Weighted Anderson clusters for a spin-(½, 5/2) Heisenberg strip with two sites, two hexagons and one octagon per cell

Each cell n ∈ ℤ has spins aₙ and bₙ of lengths ½ and 5/2 (ħ = 1), and

H = Σₙ [aₙ·bₙ + aₙ·bₙ₊₁ + bₙ·aₙ₊₂].

Bound the ground-state energy per cell, e, by sharing each coupling among its copies in a finite cluster, equally and then optimally.

Gaps and percentage ranges come from the printed, rounded bounds, and the ranges are rounded outwards (lower ends down, upper ends up).

If the translates of K add up to H, then e is at least K's lowest level. All bounds are verified and rounded outwards. On the consecutive sites a₁, b₁, a₂, b₂, a₃ (written a₁…a₃), equal shares give

K = (1/2) (a₁·b₁ + a₂·b₂) + a₁·b₂ + b₁·a₃.

The lowest sectors of K begin at −3.916 for total spin ½ (6 multiplets), −4.181 for 3/2 (8), −4.513 for 5/2 (8) and −4.8743 for 7/2 (8). So e ≥ −4.875.

The lowest multiplet has ⟨a₁·b₁⟩ = −1.23 and ⟨a₂·b₂⟩ = −1.74. To first order, moving part of a positive coupling to a copy with a higher mean raises the level. Optimizing and rounding gives

K = a₁·b₁ + a₁·b₂ + b₁·a₃.

The lowest sectors of K begin at −3.634 for total spin 3/2, −4.175 for 5/2, −4.7134 for 7/2 and −4.7134 for 9/2. So e ≥ −4.714. These shares leave a₂ out altogether.

Matrix-product states of bond dimension χ give e ≤ −4.003 (χ = 2), −4.177 (χ = 4), −4.211 (χ = 8) and −4.212 (χ = 16 to 48). For 5 of the 8 clusters tried, picked by their results, the table has the lower bound with equal shares, that level's total spin, and the bound with optimized shares. A gap is the distance to −4.212 as a fraction of |e| ≈ 4.212.

cluster | spins | states | equal shares | total spin | gap | optimized | gap | time
b₁…b₃ | 5 | 864 | −4.576 | 13/2 | 8.6% | −4.576 | 8.6% | 0.04 s
a₁…b₃ | 6 | 1728 | −4.581 | 6 | 8.8% | −4.564 | 8.4% | 0.1 s
a₁…a₄ | 7 | 3456 | −4.598 | 11/2 | 9.2% | −4.557 | 8.2% | 0.1 s
b₁…b₄ | 7 | 10368 | −4.392 | 17/2 | 4.3% | −4.249 | 0.88% | 0.4 s
a₁…b₄ | 8 | 20736 | −4.417 | 8 | 4.9% | −4.249 | 0.88% | 0.7 s

So −4.249 ≤ e ≤ −4.212. The lower bound comes from the row a₁…b₄, whose shares are listed below. The cluster a₁…a₄, which cuts a₀·b₁, b₋₁·a₁, b₀·a₂ on the left and a₄·b₄, a₃·b₄, a₄·b₅, b₃·a₅ on the right, leaves an optimized gap of 0.345, which is 9.3 times the 0.037 of b₁…b₄, which cuts a₁·b₁, a₀·b₁, a₁·b₂, b₀·a₂ on the left and a₄·b₅, b₃·a₅, b₄·a₆ on the right. On a₁…a₄ optimizing gains 0.041. With the rest kept equal, reweighting aₙ·bₙ alone recovers 0.8% of the unrounded gain; aₙ·bₙ₊₁ alone, 0.3%; bₙ·aₙ₊₂ alone, 73% (separate gains need not add up).

On a₁…b₄, the rounded shares below, listed from left to right, prove e ≥ −4.249. At the optimum, some state of the lowest level gives all copies of a term one mean. The means are uncertified.

term | copies' means at equal shares | new shares | common mean at the optimum | trial state
aₙ·bₙ | −1.41, −1.38, −1.28, −1.29 | 0.02, 0.01, 0.95, 0.02 | −1.410 | −1.405
aₙ·bₙ₊₁ | −1.55, −1.57, −1.37 | 0.01, 0.02, 0.97 | −1.416 | −1.404
bₙ·aₙ₊₂ | −1.53, −1.63 | 0.99, 0.01 | −1.423 | −1.403

The classical energy is −3.75, so fluctuations deepen it by 12.3 to 13.4%. Linear spin-wave theory gives −4.2083, above [−4.249, −4.212].

With coupling J on bₙ·aₙ₊₂, the cluster a₁…a₃ has these rounded best shares. The upper bounds use χ ≤ 16.

J | equal-share bound | shares of aₙ·bₙ | e ≥ | e ≤
0.25 | −3.567 | 1, 0 | −3.412 | −3.246
0.5 | −4.002 | 1, 0 | −3.843 | −3.545
1.5 | −5.749 | 1, 0 | −5.587 | −4.939
2 | −6.624 | 1, 0 | −6.461 | −5.705